When does a star of 5 + 30 relativistic bosons with masses 1 and 3 collapse?

In the 3D continuum, H = Σ √(pᵢ² + mᵢ²) − GΣ mᵢmⱼ/rᵢⱼ, with ħ = c = 1. The bosons are 5 of mass 1 (A) and 30 of mass 3 (B). Bound G*, the coupling beyond which H has no lower bound.

Final and intermediate bounds are rounded outwards (lower ones down, upper ones up), with each t rounded up. Gaps come from the printed bounds.

1. Sharing out the pairs. By Kato's inequality, √(p² + m²) ≥ |p| ≥ 2/(πr) about any point. Split each pair's attraction between its two ends, and call a particle's total its load. Then H ≥ 0 if G times every load is at most 2/π. In units of G, the strengths total 10 for AA, 3915 for BB and 450 for AB.
Split evenly, each A carries (10 + 0.5·450)/5 = 47 and B carries (3915 + 0.5·450)/30 = 138. So G* ≥ 2/(π·138) ≥ 0.004613.
If A takes all of AB, each A carries (10 + 450)/5 = 92 and B carries (3915)/30 = 130.5. So G* ≥ 2/(π·130.5) ≥ 0.004878.

2. A collapsing state. √(p² + m²) ≤ |p| + m, and e^(−ar) has ⟨|p|⟩ = 8a/(3π). Clouds from e^(−ar) and e^(−br) have ⟨1/r₁₂⟩ = ab(a² + 3ab + b²)/(a + b)³, which is 5a/8 at a = b. Put A in e^(−λr) and B in e^(−5λr). The kinetic energy is at most the rest mass plus 1240λ/(3π). The attraction is Gλ times 10·5·1/8 + 3915·5·5/8 + 450·5·(1² + 3·5 + 5²)/6³ ≥ 12667. If that wins, ⟨H⟩ → −∞ as λ grows, so G* ≤ 1240/(3π·12667) ≤ 0.010387.

Result: 0.004878 ≤ G* ≤ 0.010387. Relative to the upper bound, 0.010387, the gaps are 55.6% (even split) and 53.0% (tuned split).

Below collapse, use √(p² + m²) ≥ t|p| + m√(1 − t²) with t ≥ πG·load/2, so that t|p| cancels each load. From above, ⟨√(p² + m²)⟩ ≤ √(⟨p²⟩ + m²). At G = 0.003, t = 0.434, 0.615 puts the lowest energy above 5·√(1 − 0.434²) + 90·√(1 − 0.615²) ≥ 75.47. Step 2's state at λ = 0.15 puts it below 5·√(0.15² + 1²) + 30·√(0.75² + 3²) − 0.003·0.15·12667 ≤ 92.13, against the rest mass 95.

Second case. The bosons are 5 of mass 2 (A) and 30 of mass 3 (B).

1. Sharing out the pairs. In units of G, the strengths total 40 for AA, 3915 for BB and 900 for AB.
Split evenly, each A carries (40 + 0.5·900)/5 = 98 and B carries (3915 + 0.5·900)/30 = 145.5. So G* ≥ 2/(π·145.5) ≥ 0.004375.
If A takes 0.73 of AB, each A carries (40 + 0.73·900)/5 = 139.4 and B carries (3915 + 0.27·900)/30 = 138.6. So G* ≥ 2/(π·139.4) ≥ 0.004566.

2. A collapsing state. Put A in e^(−2λr) and B in e^(−3λr). The kinetic energy is at most the rest mass plus 800λ/(3π). The attraction is Gλ times 40·5·2/8 + 3915·5·3/8 + 900·2·3·(2² + 3·2·3 + 3²)/5³ ≥ 8729.8. If that wins, ⟨H⟩ → −∞ as λ grows, so G* ≤ 800/(3π·8729.8) ≤ 0.009724.

Result: 0.004566 ≤ G* ≤ 0.009724. Relative to the upper bound, 0.009724, the gaps are 55.0% (even split) and 53.0% (tuned split).

At G = 0.003, t = 0.657, 0.654 puts the lowest energy above 10·√(1 − 0.657²) + 90·√(1 − 0.654²) ≥ 75.62. Step 2's state at λ = 0.27 puts it below 5·√(0.54² + 2²) + 30·√(0.81² + 3²) − 0.003·0.27·8729.8 ≤ 96.51, against the rest mass 100.

Third case. The bosons are 5 of mass 3 (A) and 30 of mass 4 (B).

1. Sharing out the pairs. In units of G, the strengths total 90 for AA, 6960 for BB and 1800 for AB.
Split evenly, each A carries (90 + 0.5·1800)/5 = 198 and B carries (6960 + 0.5·1800)/30 = 262. So G* ≥ 2/(π·262) ≥ 0.002429.
If A takes 0.65 of AB, each A carries (90 + 0.65·1800)/5 = 252 and B carries (6960 + 0.35·1800)/30 = 253. So G* ≥ 2/(π·253) ≥ 0.002516.

2. A collapsing state. Put A in e^(−3λr) and B in e^(−4λr). The kinetic energy is at most the rest mass plus 1080λ/(3π). The attraction is Gλ times 90·5·3/8 + 6960·5·4/8 + 1800·3·4·(3² + 3·3·4 + 4²)/7³ ≥ 21410. If that wins, ⟨H⟩ → −∞ as λ grows, so G* ≤ 1080/(3π·21410) ≤ 0.005353.

Result: 0.002516 ≤ G* ≤ 0.005353. Relative to the upper bound, 0.005353, the gaps are 54.6% (even split) and 53.0% (tuned split).

At G = 0.001, t = 0.396, 0.398 puts the lowest energy above 15·√(1 − 0.396²) + 120·√(1 − 0.398²) ≥ 123.86. Step 2's state at λ = 0.16 puts it below 5·√(0.48² + 3²) + 30·√(0.64² + 4²) − 0.001·0.16·21410 ≤ 133.30, against the rest mass 135.